Choosing moments to bound the energy of a seven-site cluster with 10 bonds in the Hubbard model

The seven sites have one orbital each, and the 10 bonds are 1–2–3–4–5, 1–3, 1–4, 1–5, 1–7, 3–7 and 4–6. The Hamiltonian is H = −t Σ hᵢⱼ + U Σ nᵢ↑nᵢ↓, where hᵢⱼ = Σσ (c†ᵢσ cⱼσ + h.c.) hops along a bond. Here t = −1 and U = 6, so energies are in units of |t|.

E₀ is the lowest energy of this finite lattice model with seven electrons. Which of nine families of constraints raise a lower bound on it most cheaply?

Bounds are rounded outwards (lower ones down, upper ones up). Unless stated otherwise, gaps and percentages come from the printed numbers.

The one-electron levels are −2.120, −1.592, −0.858, 0, 0.200, 1.036 and 3.335, so seven free electrons leave an open shell, with one in the orbital at 0, at a total of −9.14. With the interaction, the best determinant found gives E₀ ≤ −2.506, and a Lanczos vector of spin 1/2 over 1225 determinants gives E₀ ≤ −3.182. Their difference, 0.676, serves as the correlation energy.

A ground state chosen with total Sᶻ = ½ makes the matrix ⟨A†B⟩ positive semidefinite for A, B in any list of operators, and has ⟨A†(Σnᵢ − 7)⟩ = ⟨A†(Sᶻ − ½)⟩ = 0, so the least ⟨H⟩ under these conditions is a lower bound. The first list has 1, cᵢσ, nᵢ, nᵢ↑nᵢ↓, cᵢ↑cᵢ↓, the spins Sᵢ and their adjoints. Averaging over the symmetry (2↔7) leaves 223 unknown moments, and the bound is −8.891. No state has the optimal moments found. They make site 4 empty, single and double with probabilities p₀ = 0.000, p₁ = 1.000 and p₂ = 0.000, for which Cauchy–Schwarz limits √(⟨h₁₄⟩² + ⟨h₃₄⟩² + ⟨h₄₅⟩² + ⟨h₄₆⟩²) to √(8p₁)(√p₀ + √p₂) = 0.00, yet they have √(0.538² + 0.488² + 0.904² + 1.577²) = 1.96.

At site 3 the equations of motion are
  [c₃↑, H] = c₁↑ + c₂↑ + c₄↑ + c₇↑ + 6n₃↓c₃↑,
  [n₃↓c₃↑, H] = 6n₃↓c₃↑ + (n₃↓c₁↑ − S⁻₃c₁↓ + c†₁↓c₃↑c₃↓) + (n₃↓c₂↑ − S⁻₃c₂↓ + c†₂↓c₃↑c₃↓) + (n₃↓c₄↑ − S⁻₃c₄↓ + c†₄↓c₃↑c₃↓) + (n₃↓c₇↑ − S⁻₃c₇↓ + c†₇↓c₃↑c₃↓).
They suggest some of these nine candidates, each taken together with adjoints, spin-rotated images and i ↔ j:
- Hubbard operators: nᵢ↓cᵢ↑ on the 7 sites
- bond hops: c†ᵢσ cⱼσ′ on the 10 bonds
- spin-dressed electrons: Sᶻᵢcⱼ↑ + S⁻ᵢcⱼ↓ on the 10 bonds
- pair-dressed holes: c†ⱼ↓cᵢ↑cᵢ↓ on the 10 bonds
- exchange operators: Sᵢ·Sⱼ on the 10 bonds
- spin-dressed Hubbard operators: Sᶻᵢ(nⱼ↓ − ½)cⱼ↑ + S⁻ᵢ(nⱼ↑ − ½)cⱼ↓ on the 10 bonds
- distant spin dressings: Sᶻᵢcₖ↑ + S⁻ᵢcₖ↓ on the 9 pairs i, k two bonds apart
- distant pair dressings: c†ₖ↓cᵢ↑cᵢ↓ on the 9 pairs i, k two bonds apart
- three-site density matrices: ρ ⪰ 0 on the 17 connected triples

Each round tries every candidate left. The table gives the share of the remaining gap that it closes, and in brackets the moments that it adds. Of those that close at least 2% and a third of the round's largest share, the best per added moment is kept. A row ends when its family is kept, and too large means over 3500 moments. We stop after six rounds. Figures for sets whose bounds aren't printed use unrounded values.

candidate | round 1 | round 2 | round 3 | round 4 | round 5 | round 6
Hubbard operators | 80% (94)
bond hops | 80% (526) | 20% (494) | 13% (367) | 3% (302) | 8% (302) | 10% (330)
spin-dressed electrons | <0.1% (429) | 68% (499)
pair-dressed holes | 45% (342) | 6% (446) | 14% (661) | 17% (855) | too large | too large
exchange operators | 0% (124) | 0% (124) | 1% (106) | 0.4% (62) | 3% (25)
spin-dressed Hubbard operators | 0.2% (493) | 24% (499) | 30% (636) | 36% (892)
distant spin dressings | 0% (326) | 18% (388) | 53% (717)
distant pair dressings | 10% (270) | 1% (358) | 4% (669) | 3% (773) | 3% (1044) | 3% (1044)
three-site density matrices | 78% (2095) | 54% (2007) | 46% (1660) | 21% (1534) | too large | too large

round | added | moments | largest block | seconds for the kept set | E₀ ≥ | gap/correlation energy
1 | Hubbard operators | 317 | 17 | 0.1 | −4.306 | 166%
2 | spin-dressed electrons | 816 | 28 | 0.5 | −3.546 | 54%
3 | distant spin dressings | 1533 | 41 | 2.6 | −3.353 | 25%
4 | spin-dressed Hubbard operators | 2425 | 57 | 7.9 | −3.291 | 16%
5 | exchange operators | 2450 | 57 | 6.6 | −3.288 | 16%
6 | bond hops | 2780 | 57 | 10 | −3.277 | 14%

The spin-dressed electrons work together with the Hubbard operators: they raise the bound by under 0.001 in round 1, but by 0.760 in round 2. Once the Hubbard operators are in, the gain from bond hops falls from 4.588 to 0.226. Leaving one family out of the final set multiplies its gap by 6.3 (Hubbard operators), 4.5 (spin-dressed electrons), 2.2 (distant spin dressings), 1.70 (spin-dressed Hubbard operators), 1.05 (exchange operators) and 1.12 (bond hops).

Here are some uncertified moments of the optima found, beside the symmetry-averaged trial state's. Spin correlations are left out where the energy needn't fix them yet.

moment | round 1 | round 2 | round 6 | trial state
⟨n₁⟩ | 1.018 | 1.003 | 0.989 | 0.984
⟨n₂⟩ | 0.994 | 1.005 | 1.012 | 1.016
⟨n₃⟩ | 1.005 | 0.999 | 1.001 | 0.997
⟨n₄⟩ | 1.002 | 0.997 | 0.996 | 0.996
⟨n₅⟩ | 0.990 | 0.998 | 0.996 | 0.999
⟨n₁↑n₁↓⟩ | 0.097 | 0.093 | 0.079 | 0.072
⟨n₂↑n₂↓⟩ | 0.037 | 0.049 | 0.055 | 0.056
⟨n₃↑n₃↓⟩ | 0.072 | 0.074 | 0.074 | 0.069
⟨n₄↑n₄↓⟩ | 0.082 | 0.083 | 0.080 | 0.075
⟨n₅↑n₅↓⟩ | 0.042 | 0.058 | 0.058 | 0.056
⟨h₁₂⟩ | −0.640 | −0.604 | −0.545 | −0.530
⟨h₁₃⟩ | −0.572 | −0.355 | −0.227 | −0.167
⟨h₁₄⟩ | −0.541 | −0.387 | −0.325 | −0.294
⟨h₁₅⟩ | −0.734 | −0.823 | −0.861 | −0.842
⟨h₂₃⟩ | −0.694 | −0.662 | −0.713 | −0.723
⟨S₁·S₂⟩ | – | −0.289 | −0.227 | −0.243
⟨S₁·S₃⟩ | – | 0.032 | 0.093 | 0.111
⟨S₁·S₄⟩ | – | −0.034 | 0.015 | 0.008
⟨S₁·S₅⟩ | – | −0.352 | −0.401 | −0.396

The mean occupations per one-electron orbital, each rounded on its own, are:

level | round 1 | round 2 | round 6 | trial state
−2.120 | 1.778 | 1.755 | 1.698 | 1.677
−1.592 | 1.629 | 1.631 | 1.564 | 1.527
−0.858 | 1.347 | 1.348 | 1.362 | 1.370
0.000 | 0.934 | 0.936 | 0.996 | 1.000
0.200 | 0.817 | 0.704 | 0.713 | 0.718
1.036 | 0.420 | 0.415 | 0.445 | 0.465
3.335 | 0.075 | 0.209 | 0.221 | 0.244

With the multipliers checked in interval arithmetic, the families kept give −3.277 ≤ E₀ ≤ −3.182. For other values of U, here is the bracket with the first list and Hubbard operators, and the share of it that one more family closes. Families that would need 1800 moments or more in the original model are left out.

U | −8 | −2 | 1 | 2 | 4 | 8 | 16
E₀ ≤ | −28.558 | −13.051 | −7.556 | −6.227 | −4.307 | −2.508 | −1.335
E₀ ≥ | −29.852 | −13.496 | −7.698 | −6.670 | −5.250 | −3.629 | −2.169
bond hops | 20% | 25% | 15% | 19% | 19% | 21% | 21%
spin-dressed electrons | 16% | 23% | 65% | 64% | 63% | 72% | 81%
pair-dressed holes | 33% | 29% | 25% | 15% | 8% | 6% | 5%
exchange operators | 0% | 0% | 0% | 0% | 0% | 0% | 0%
spin-dressed Hubbard operators | 6% | 7% | 12% | 15% | 18% | 33% | 67%
distant spin dressings | 10% | 22% | 57% | 43% | 24% | 15% | 8%
distant pair dressings | 15% | 28% | 22% | 9% | 3% | 1% | 0.1%